Boundary terms in a cluster bound for the spinless t–V model on the decorated triangular lattice at n = 1/4

Spinless fermions move on an infinite two-dimensional lattice with sites A, B, C and D in each cell. Each cell's bonds, with the far end's cell offset in brackets, are A–B, A–C, A–D, B–A(1,0), C–A(0,1), D–A(1,1). Coordination numbers are 6 for A, and 2 for B, C and D.

  H = Σ_bonds [−t T_ij + V n_i n_j],

with T_ij = c†_i c_j + h.c. and n_i = c†_i c_i. Here t = 1 and V = −0.5. There are n = 1/4 fermions per site, or 1 per cell, and e is the ground-state energy per site.

Take the cluster A00 B00 C00 D00 A01 B01 A10 C10 A11, with sites numbered 1 to 9 in that order. Sites are named by position, so B10 is site B of cell (1,0). Which equalities between the means of equivalent operators raise its lower bound on e most, once the weights of H's own terms are optimized?

Bounds are rounded outwards (lower ones down, upper ones up). Gaps and percentages come from the printed numbers.

Averaging a ground state over the lattice's symmetries keeps its energy and gives equivalent terms equal means. The equivalent sites are B ~ C ~ D. So if a cluster operator h has the same total coefficient, for each type of term, as one cell of H − μ Σ n_i, then 4e − μ = ⟨h⟩, which is at least the lowest level λ of h over all sectors of particle number. Each bound has its own best μ, and a cluster's means refer to a mixture of the lowest states of h with the right density. The cluster has the bonds 12 13 14 27 35 49 56 69 78 89. Equal weights give
  h = −0.6(T_12 + T_13 + T_14 + T_27 + T_35 + T_49 + T_56 + T_69 + T_78 + T_89) − 0.3(n_1 n_2 + n_1 n_3 + n_1 n_4 + n_2 n_7 + n_3 n_5 + n_4 n_9 + n_5 n_6 + n_6 n_9 + n_7 n_8 + n_8 n_9) − μ[0.25(n_1 + n_5 + n_7 + n_9) + 0.6(n_2 + n_3 + n_4 + n_6 + n_8)],
and e ≥ −0.69972 at μ ≈ −2.37. The largest sector has 126 states. Some of the means that should agree are (uncertified)
  T_12 0.524, T_14 0.333, T_27 0.425;
  n_1 0.548, n_5 0.385;
  n_2 0.193, n_4 0.117.
The optimized weights, at μ = −2.1, round to
  h = −2.24(T_12 + T_13 + T_69 + T_89)/4 − 1.93(T_14 + T_49)/2 − 1.83(T_27 + T_35 + T_56 + T_78)/4 − 1.41(n_1 n_2 + n_1 n_3 + n_6 n_9 + n_8 n_9)/4 − 0.88(n_1 n_4 + n_4 n_9)/2 − 0.71(n_2 n_7 + n_3 n_5 + n_5 n_6 + n_7 n_8)/4 + 1.5(n_1 + n_9)/2 + 0.6(n_5 + n_7)/2 + 4.4(n_2 + n_3 + n_6 + n_8)/4 + 1.9 n_4.
With 0, 1, 2, … fermions the lowest levels are about 0.00, −0.55, −0.641, −0.638, −0.638, 0.10, 1.18, 2.29, 3.40, 5.40. The proved minimum gives e ≥ [−0.64119 − 2.1]/4 ≥ −0.68530. A separate certificate, not shown, has less rounded coefficients, and its own minimum over all particle numbers gives −0.68475.

Upper bounds come from trial states. Uncorrelated sites, filled at random, have energy −3/64. A Hartree–Fock state with about equal densities on equivalent sites gives e ≤ −0.63292. Separate strips holding 8/9 of the bonds, in matrix-product states of bond dimension 50, give e ≤ −0.59682. A gap is the distance from a lower bound to −0.63292, relative to the energy −3/64 + 0.63292 ≈ 0.58605 gained over the uncorrelated sites.

If operators F and G are equivalent in the lattice, a multiple of F − G may be added to h, and the best one forces ⟨F⟩ = ⟨G⟩. Below, operators are averaged over the permutations generated by (2 3)(5 7)(6 8) and (1 9)(2 6)(3 8)(5 7). For the five types of operator whose means disagree most, among simple ones on up to three orbitals, imposing just the most violated relation gives
  T_45 − T_16, with mean 0.138: e ≥ −0.68057;
  n_1 T_45 − n_5 T_16, with mean 0.066: e ≥ −0.68140;
  T_24 − T_28, with mean 0.056: e ≥ −0.68014;
  T_15 − T_19, with mean 0.051: e ≥ −0.68334;
  n_1 T_46 − n_5 T_34, with mean 0.033: e ≥ −0.68174.
Each step below makes such trials and keeps the best, reoptimizing all coefficients. An arrow is a translation, and ~ another symmetry.
step | F | G | their sites | ⟨F⟩, ⟨G⟩ before | both after | lower bound | its rise as a share of the starting gap
1 | T_24 | T_28 | B00 D00 ~ B00 C10 | 0.181, 0.125 | 0.170 | −0.68014 | 8.9%
2 | T_19 | T_15 | A00 A11 ~ A00 A01 | 0.178, 0.139 | 0.139 | −0.67830 | 3.6%
3 | T_45 | T_16 | D00 A01 ~ A00 B01 | 0.073, 0.059 | 0.069 | −0.67788 | 0.8%
4 | n_1 n_9 | n_1 n_5 | A00 A11 ~ A00 A01 | 0.222, 0.216 | 0.218 | −0.67781 | 0.1%
5 | n_2 T_79 | n_2 T_19 | B00 A10 A11 ~ B00 A00 A11 | 0.011, 0.007 | 0.009 | −0.67777 | 0.1%
6 | n_4 T_16 | n_2 T_47 | D00 A00 B01 ~ B00 D00 A10 | −0.032, −0.035 | −0.033 | −0.67763 | 0.3%
7 | n_1 T_59 | n_5 T_19 | A00 A01 A11 ~ A01 A00 A11 | 0.037, 0.033 | 0.035 | −0.67760 | 0.1%

Optimizing the weights of H's terms imposes 6 relations and gives −0.68475. Whole families add to that:
family | more relations | lower bound | share of that gap closed
+ T_ij | 3 | −0.67788 | 13%
+ n_k T_ij | 20 | −0.67803 | 13%
+ n_k n_i n_j | 6 | −0.68381 | 1.8%
+ n_i n_j | 3 | −0.68417 | 1.1%
+ the families on up to two orbitals together | 6 | −0.67780 | 13%
+ the families on up to three orbitals together | 32 | −0.67724 | 14%
The single families' largest mismatches at the optimized weights are T_45 0.151 against T_16 0.013; n_1 T_45 0.021 against n_5 T_16 −0.045; n_1 n_2 n_7 0.003 against n_1 n_4 n_9 0.0005; n_1 n_9 0.200 against n_1 n_5 0.191.
The last row took 0.7 s from a warm start, and the seven chosen relations reach 95% of its gain over their starting point.

The gap 0.04432 of the best bound splits among the terms of H by the difference of their uncertified means:
term | coefficient per site | mean in the bound | in the best trial state | part of the gap
T_ij | −1.5 | 0.4297 | 0.4003 | 0.044
n_i n_j | −0.75 | 0.0436 | 0.0433 | 0.0002

Result: −0.67724 ≤ e ≤ −0.63292, a gap of 7.6%. The lower bound comes from adding the families on up to three orbitals together, by a separate certificate that is not shown.